The order of the low levels of He₂H³⁺ (isosceles triangle with apex angle 75°, R = 1.25 bohr)

Two electrons move in the continuum around fixed nuclei: He(1) and He(2) are each a distance R from H, at an angle of 75°, where R = 1.25. In atomic units Ĥ = h₁ + h₂ + 1/r₁₂, with h = −∇²/2 − 2/r_He(1) − 1/r_H − 2/r_He(2). Energies omit the nuclear repulsion, 2·2/1.25 + 4/1.522 ≈ 5.828. The point group is C2v, with He(1) at (0, 0.76, −0.20), H at (0, 0, 0.79) and He(2) at (0, −0.76, −0.20). Levels are numbered 1¹A₁, 2¹A₁, … in each sector. How much of their order can be proved?

Bounds are rounded outwards (lower ones down, upper ones up). Gaps come from the printed numbers.

The states of h below −0.63 are counted by the eigenvalues above 1 of its Birman–Schwinger kernel. Expanding that in 1950 Sturmians, with a bound on the rest, shows that eigenvalue number 30 is at most 0.954, so there are only 29: 12×a₁ + 7×b₂ + 7×b₁ + 3×a₂. Gaussian orbitals |i⟩ approximate those, and 3×a₁ + 2×b₂ + a₂ + 2×b₁ more allow for correlation. Bounds on their residuals prove h ≥ Σ eᵢ|i⟩⟨i| − 0.63(1 − P), where P projects on all 37. These are the main ones used below, with their radius about the centre of charge, their mean inverse distance from each kind of centre (which shows where they sit) and their e:

orbital | √⟨r²⟩ | ⟨1/r_He(1)⟩ | ⟨1/r_H⟩ | e
1a₁ | 0.942 | 1.35 | 1.00 | −4.537
1b₂ | 1.14 | 1.46 | 0.77 | −3.560
2a₁ | 1.39 | 0.80 | 1.30 | −2.568
1b₁ | 1.59 | 0.71 | 0.69 | −2.181
3a₁ | 2.3 | 0.58 | 0.54 | −1.765
4a₁ | 1.9 | 0.73 | 0.59 | −1.611
2b₂ | 2.3 | 0.58 | 0.58 | −1.481
3b₂ | 2.6 | 0.53 | 0.43 | −1.371
1a₂ | 2.3 | 0.54 | 0.48 | −1.370

Without repulsion a configuration has its bare energy, the sum of its e. A state with an electron outside P is only known to lie above −4.537 − 0.63 = −5.167, a ceiling on every bound from these orbitals. Bazley's projection restores part of the repulsion: by Cauchy–Schwarz, 1/r₁₂ is at least the operator that is (Q r₁₂ Q)⁻¹ on a set Q of configurations and 0 elsewhere, so that replacement lowers every level. Here Q holds all 1369 products, and the true Ĥ in the same space gives upper bounds (28 s). Each gap is relative to the level's distance below the one-electron ion at −4.536.

level | leading configuration (uncertified) | its bare energy | lower | upper | gap
1¹A₁ | (1a₁)² 96% | −4.537 − 4.537 = −9.074 | −8.135 | −8.088 | 1.3%
1³B₂ | 1a₁ 1b₂ over 99% | −4.537 − 3.560 = −8.097 | −7.449 | −7.436 | 0.45%
1¹B₂ | 1a₁ 1b₂ 95% | −4.537 − 3.560 = −8.097 | −6.977 | −6.879 | 4.2%
1³A₁ | 1a₁ 2a₁ 98% | −4.537 − 2.568 = −7.105 | −6.475 | −6.449 | 1.4%
2¹A₁ | 1a₁ 2a₁ 68% | −4.537 − 2.568 = −7.105 | −6.378 | −6.324 | 3.0%
3¹A₁ | (1b₂)² 61% | −3.560 − 3.560 = −7.120 | −6.196 | −6.113 | 5.3%
1³B₁ | 1a₁ 1b₁ 98% | −4.537 − 2.181 = −6.718 | −6.120 | −6.107 | 0.83%
1¹B₁ | 1a₁ 1b₁ 94% | −4.537 − 2.181 = −6.718 | −6.027 | −5.998 | 2.0%
2³A₁ | 1a₁ 3a₁ 96% | −4.537 − 1.765 = −6.302 | −5.834 | −5.823 | 0.85%
4¹A₁ | 1a₁ 3a₁ 91% | −4.537 − 1.765 = −6.302 | −5.780 | −5.751 | 2.4%
3³A₁ | 1a₁ 4a₁ 93% | −4.537 − 1.611 = −6.148 | −5.612 | −5.586 | 2.5%
2¹B₂ | 1a₁ 2b₂ 67% | −4.537 − 1.481 = −6.018 | −5.597 | −5.583 | 1.3%
2³B₂ | 1a₁ 2b₂ 78% | −4.537 − 1.481 = −6.018 | −5.576 | −5.562 | 1.4%
5¹A₁ | 1a₁ 4a₁ 79% | −4.537 − 1.611 = −6.148 | −5.558 | −5.500 | 6.0%
3³B₂ | 1b₂ 2a₁ 57% | −3.560 − 2.568 = −6.128 | −5.520 | −5.499 | 2.2%
3¹B₂ | 1a₁ 3b₂ 81% | −4.537 − 1.371 = −5.908 | −5.493 | −5.466 | 2.9%
1¹A₂ | 1a₁ 1a₂ 86% | −4.537 − 1.370 = −5.907 | −5.463 | −5.446 | 1.9%
4³B₂ | 1a₁ 3b₂ 44% | −4.537 − 1.371 = −5.908 | −5.459 | −5.439 | 2.2%
1³A₂ | 1a₁ 1a₂ 92% | −4.537 − 1.370 = −5.907 | −5.457 | −5.440 | 1.9%

The same calculation puts every other level at −5.392 or above, so exactly 10·1 + 9·3 = 37 states lie lower, counting each level's spin and spatial degeneracy. The proved order is 1¹A₁ < 1³B₂ < 1¹B₂ < 1³A₁ < 2¹A₁ < {3¹A₁, 1³B₁} < 1¹B₁ < 2³A₁ < 4¹A₁ < {3³A₁, 2¹B₂} < 2³B₂ < {5¹A₁, 3³B₂} < 3¹B₂ < {1¹A₂, 4³B₂, 1³A₂}, with overlapping enclosures in braces. Repulsion puts 2³B₂ below 5¹A₁, although 1a₁ 2b₂ starts 0.130 above 1a₁ 4a₁.

Separate Temple–Lehmann bounds with correlated Gaussians narrow 1¹A₁ to [−8.09342838, −8.09341985], 1³B₂ to [−7.43718175, −7.43717526], 1¹B₂ to [−6.8911148, −6.8910778], 2³B₂ to [−5.5712, −5.5659], 3³B₂ to [−5.5081, −5.5027] and 4³B₂ to [−5.4519, −5.4436].

Where one configuration makes up at least half of both a triplet and a singlet of the same symmetry, the best of these enclosures test Hund's rule. The means are those of the pure configuration in each spin:

configuration | levels | ⟨r₁₂⟩ | ⟨1/r₁₂⟩ | singlet − triplet | lower level
1a₁ 1b₂ | 1³B₂, 1¹B₂ | 1.67, 1.01 | 0.673, 1.33 | [0.54606046, 0.54610395] | triplet
1a₁ 2a₁ | 1³A₁, 2¹A₁ | 1.71, 1.43 | 0.675, 0.920 | [0.071, 0.151] | triplet
1a₁ 1b₁ | 1³B₁, 1¹B₁ | 1.82, 1.61 | 0.638, 0.797 | [0.080, 0.122] | triplet
1a₁ 3a₁ | 2³A₁, 4¹A₁ | 2.31, 2.25 | 0.505, 0.612 | [0.043, 0.083] | triplet
1a₁ 4a₁ | 3³A₁, 5¹A₁ | 1.99, 1.95 | 0.598, 0.694 | [0.028, 0.112] | triplet
1a₁ 2b₂ | 2³B₂, 2¹B₂ | 2.35, 2.33 | 0.509, 0.563 | [−0.0311, −0.0118] | singlet
1a₁ 1a₂ | 1³A₂, 1¹A₂ | 2.33, 2.31 | 0.509, 0.545 | [−0.023, 0.011] | undecided